How much charge puts NeH¹⁰⁺'s 1sσ level at −50?

An electron in ℝ³ has H = −½Δ − λ(10/r_A + 1/r_B) in atomic units, with A and B fixed 0.5 apart. 1sσ is the lowest level with axial angular momentum 0. We enclose the coupling λ at which its energy is −50.

Bounds are rounded outwards (lower ones down, upper ones up), and the denominator ⟨P·WP⟩ is rounded down. Gaps come from the printed bounds.

Put ξ = (r_A+r_B)/0.5, η = (r_B−r_A)/0.5 and ψ = e^(−2.5ξ)P(ξ,η). Times 2r_Ar_B, the equation becomes LP = λWP, with W = 5.5ξ + 4.5η ≥ 1 and
LP = −(ξ²−1)(P_ξξ − 5P_ξ) − 2ξ(P_ξ − 2.5P) − (1−η²)(P_ηη − 6.25P) + 2ηP_η.
L is symmetric for the weight e^(−5ξ), under which ξ and η are independent, with ⟨ξ⟩ = 6/5, ⟨ξ²⟩ = 37/25, ⟨η²⟩ = 1/3, ⟨η⁴⟩ = 1/5, ⟨η⁶⟩ = 1/7, ⟨η⁸⟩ = 1/9, ⟨η¹⁰⟩ = 1/11 and ⟨η¹²⟩ = 1/13.

λ is the lowest eigenvalue of this problem, and Temple's bound needs a floor ρ under the second. The values of 1/λ are the eigenvalues of the attraction relative to −½Δ + 50. For one charge Z they are (1/10)Z times 1 (once), 1/2, 1/3, …, from hydrogen's levels at m = 0. By Weyl's inequality, the sum's second is at most A's second plus B's first. So 1/λ₂ ≤ (1)(1/2) + (1/10)(1), and ρ = 5/3 will do. Adding the two top ones already gives λ ≥ 10/11.

L acts as
L(1) = 6.25 + 5ξ − 6.25η²,
L(η) = 8.25η + 5ξη − 6.25η³,
L(η²) = −2 + 12.25η² + 5ξη² − 6.25η⁴,
L(η³) = −6η + 18.25η³ + 5ξη³ − 6.25η⁵,
L(η⁴) = −12η² + 26.25η⁴ + 5ξη⁴ − 6.25η⁶,
so P = 2 + 5η + 6η² + 5η³ + 2η⁴ has LP = 0.5 + 10ξ + 11.25η + 25ξη + 37η² + 30ξη² + 60η³ + 25ξη³ + 15η⁴ + 10ξη⁴ − 31.25η⁵ − 12.5η⁶ and WP = 11ξ + 9η + 27.5ξη + 22.5η² + 33ξη² + 27η³ + 27.5ξη³ + 22.5η⁴ + 11ξη⁴ + 9η⁵.
Then ⟨P·LP⟩/⟨P·WP⟩ ≈ 462.492/470.841, the mean, is between 0.9822 and 0.9823, so λ ≤ 0.9823. The residual f = LP − 0.98WP is
0.5 − 0.78ξ + 2.43η − 1.95ξη + 14.95η² − 2.34ξη² + 33.54η³ − 1.95ξη³ − 7.05η⁴ − 0.78ξη⁴ − 40.07η⁵ − 12.5η⁶.
Averaged over η, f² is about 23.42 − 17.84ξ + 7.084ξ², and its exact coefficients give ⟨f²⟩ ≤ 12.6. The variance is at most ⟨f²/W⟩/⟨P·WP⟩, and W ≥ 1 puts that under 12.6/(1×470.841) ≤ 0.0268. Temple's bound, mean − variance/(ρ − mean), is λ ≥ 0.9822 − 0.0268/(5/3 − 0.9823) ≥ 0.943.

Goerisch's device recovers what W ≥ 1 wastes: for any polynomial w, ⟨f²/W⟩ ≤ 2⟨fw⟩ − ⟨Ww²⟩ + ⟨(f−Ww)²⟩/1. From 12.6 at w = 0, the best w of degrees (0,1) in ξ and η gives 12.3 (λ ≥ 0.9440), (1,2) gives 8.24 (λ ≥ 0.9566), (1,4) gives 2.12 (λ ≥ 0.9756), (2,6) gives 1.44 (λ ≥ 0.9777) and (4,8) gives 1.43 (λ ≥ 0.9777).

At w = 0, dropping any term but the 2 from 2 + 5η + 6η² + 5η³ + 2η⁴ leaves only λ ≤ 1.10 without 5η, only λ ≤ 1.11 without 6η², [0.15, 1.04] without 5η³ and [0.803, 0.992] without 2η⁴.

Lehmann's method maximizes Temple's bound over all P of given degrees in ξ and η, still with ρ = 5/3. The small w has the same degrees as P, and the large w, which the gap refers to, one more in ξ and two more in η. Each row raises whichever degree turns out to help more.
degrees | λ ≥ (small w) | λ ≥ (large w) | λ ≤ | gap/λ | time
(0,0) | none | none | 1.541 | – | 1 ms
(0,1) | none | 0.823 | 1.123 | 31% | 2 ms
(0,2) | 0.861 | 0.950 | 1.008 | 5.9% | 3 ms
(0,3) | 0.957 | 0.972 | 0.984 | 1.2% | 4 ms
(0,4) | 0.9753 | 0.9787 | 0.9806 | 0.19% | 6 ms
(0,5) | 0.97894 | 0.97998 | 0.98023 | 0.026% | 7 ms
(0,6) | 0.97932 | 0.98010 | 0.98022 | 0.012% | 10 ms
(1,6) | 0.980123 | 0.980152 | 0.980164 | 0.0012% | 30 ms
(1,7) | 0.9801423 | 0.9801601 | 0.9801631 | 0.00031% | 40 ms

By scaling, charges 10 and 1 at the distance 0.5λ have the energy (−50)/λ². By the virial theorem, distance times energy falls as they part, so NeH¹⁰⁺ at 0.5 has 1sσ below (−50)/0.980164 ≤ −51.01.